Charge transfer with six strictly correlated electrons on 6 sites of a simple cubic lattice

A finite lattice model has six electrons, at most two per site. The sites are A (0,0,0), B (0,0,1), C (1,0,1), D (5,0,0), E (6,0,0), F (6,1,0). The Coulomb pair energy 60/r is rounded to w = 60, 42, 15, 12, 12, 12, 10, 10, 10 at squared distances r² = 1, 2, 17, 25, 26, 27, 36, 37, 38. A pair on one site has w = 90. For 0 ≤ x ≤ 1 the mean occupations are ρ = A 0.3 + x, B 0.3, C 0.3 + x, D 1.3, E 1.8 − x, F 2 − x. A plan is a mixture of configurations (lists of occupied sites) with these means, and V(x) is the least mean repulsion of any plan.

The pair energies are
   A  B  C  D  E  F
A 90 60 42 12 10 10
B    90 60 12 10 10
C       90 15 12 12
D          90 60 42
E             90 60
F                90

Lower bounds. For a potential u on the sites, let c be the least of repulsion minus summed u over the 141 configurations. Averaging over a plan gives V(x) ≥ c + Σ u_i ρ_i(x), a line of slope u_A + u_C − u_E − u_F. Each u below is optimal at the stated x, and a configuration that attains c is in brackets.
1. At x = 0, u = (0, 0, 11, 242, 276, 240) has c = 678 − 1276 = −598 (ADDEEF) and Σuρ = 1294.7 − 505x, so V ≥ 696.7 − 505x.
2. At x = 1, u = (12, 0, 19, 67, 48, 42) has c = 458 − 219 = 239 (AACDDF) and Σuρ = 266.8 − 59x, so V ≥ 505.8 − 59x.
3. Lines 1 and 2 cross at x ≈ 0.43, where u = (0, 18, 10, 145, 158, 140) has c = 502 − 606 = −104 (ABDDEF) and Σuρ = 761.3 − 288x, so V ≥ 657.3 − 288x.
4. Lines 1 and 3 cross at x ≈ 0.18, where u = (0, 0, 11, 164, 198, 180) has c = 507 − 751 = −244 (ACDEEF) and Σuρ = 932.9 − 367x, so V ≥ 688.9 − 367x.
5. Lines 2 and 3 cross at x ≈ 0.66, where u = (0, 18, 10, 85, 98, 80) has c = 427 − 291 = 136 (ABCDEF) and Σuρ = 455.3 − 168x, so V ≥ 591.3 − 168x.
6. Lines 1 and 4 cross at x ≈ 0.06, where u = (0, 0, 11, 182, 216, 180) has c = 507 − 805 = −298 (ACDEEF) and Σuρ = 988.7 − 385x, so V ≥ 690.7 − 385x.
7. Lines 2 and 5 cross at x ≈ 0.78, where u = (12, 0, 19, 67, 80, 62) has c = 439 − 252 = 187 (AACDEF) and Σuρ = 364.4 − 111x, so V ≥ 551.4 − 111x.
8. Lines 2 and 7 cross at x ≈ 0.88, where u = (12, 0, 19, 67, 68, 62) has c = 439 − 240 = 199 (AACDEF) and Σuρ = 342.8 − 99x, so V ≥ 541.8 − 99x.

Upper bounds. At both ends, and wherever the highest line changes, a plan attains it:
x = 0: 0.3 BDEEFF + 0.3 CDEEFF + 0.2 ADDEFF + 0.1 ADEEFF + 0.1 DDEEFF costs 0.3·676 + 0.3·687 + 0.2·642 + 0.1·676 + 0.1·918 = 696.7.
Lines 1 and 6, x = 6/120 = 0.05: 0.35 CDEEFF + 0.3 BDEEFF + 0.25 ADDEFF + 0.05 ADDEEF + 0.05 ADEEFF costs 0.35·687 + 0.3·676 + 0.25·642 + 0.05·678 + 0.05·676 = 671.45.
Lines 6 and 4, x = 1.8/18 = 0.1: 0.3 ADDEFF + 0.3 BDEEFF + 0.3 CDEEFF + 0.1 ACDEEF costs 0.3·642 + 0.3·676 + 0.3·687 + 0.1·507 = 652.2.
Lines 4 and 3, x = 31.6/79 = 0.4: 0.4 ACDEEF + 0.3 ACDEFF + 0.3 BDDEFF costs 0.4·507 + 0.3·489 + 0.3·642 = 542.1.
Lines 3 and 5, x = 66/120 = 0.55: 0.45 ACDEFF + 0.25 ACDEEF + 0.15 ABDDEF + 0.15 BCDDEF costs 0.45·489 + 0.25·507 + 0.15·502 + 0.15·512 = 498.9.
Lines 5 and 7, x = 39.9/57 = 0.7: 0.3 ABCDEF + 0.3 ACDDEF + 0.3 ACDEFF + 0.1 ACDEEF costs 0.3·427 + 0.3·494 + 0.3·489 + 0.1·507 = 473.7.
Lines 7 and 8, x = 9.6/12 = 0.8: 0.3 ABCDEF + 0.3 ACDDEF + 0.2 ACDEFF + 0.1 AACDEF + 0.1 ACCDEF costs 0.3·427 + 0.3·494 + 0.2·489 + 0.1·439 + 0.1·446 = 462.6.
Lines 8 and 2, x = 36/40 = 0.9: 0.3 ABCDEF + 0.2 AACDEF + 0.2 ACCDEF + 0.2 ACDDEF + 0.1 ACDDFF costs 0.3·427 + 0.2·439 + 0.2·446 + 0.2·494 + 0.1·488 = 452.7.
x = 1: 0.3 ABCDEF + 0.3 ACCDEF + 0.2 AACDDF + 0.1 AACDEF + 0.1 ACDDEF costs 0.3·427 + 0.3·446 + 0.2·458 + 0.1·439 + 0.1·494 = 446.8.
Mixing neighbouring plans attains it in between, so V is exact throughout. Its greatest sag below its end-to-end chord is 60.36, and relative to that the largest gap was 89% with 2 lines, 29% with 3, 22% with 4, 8.0% with 5 or 6 and 1.5% with 7.

At a kink two potentials are optimal, so their difference stops a combination of counts n from fluctuating:
x | slope | in every optimal plan
0.05 | −505 → −385 | n(ABC) = 1
0.1 | −385 → −367 | n(DE) = 3
0.4 | −367 → −288 | 58n(B) + 40n(A) + 39n(C) + 21n(D) = 100, and also n(AB) = 1
0.55 | −288 → −168 | n(ABC) = 2
0.7 | −168 → −111 | 10n(A) + 9n(C) = 19
0.8 | −111 → −99 | n(E) = 1
0.9 | −99 → −59 | n(EF) = 2
For any bias b between −505 and −385, V(x) − bx is least at x = 0.05.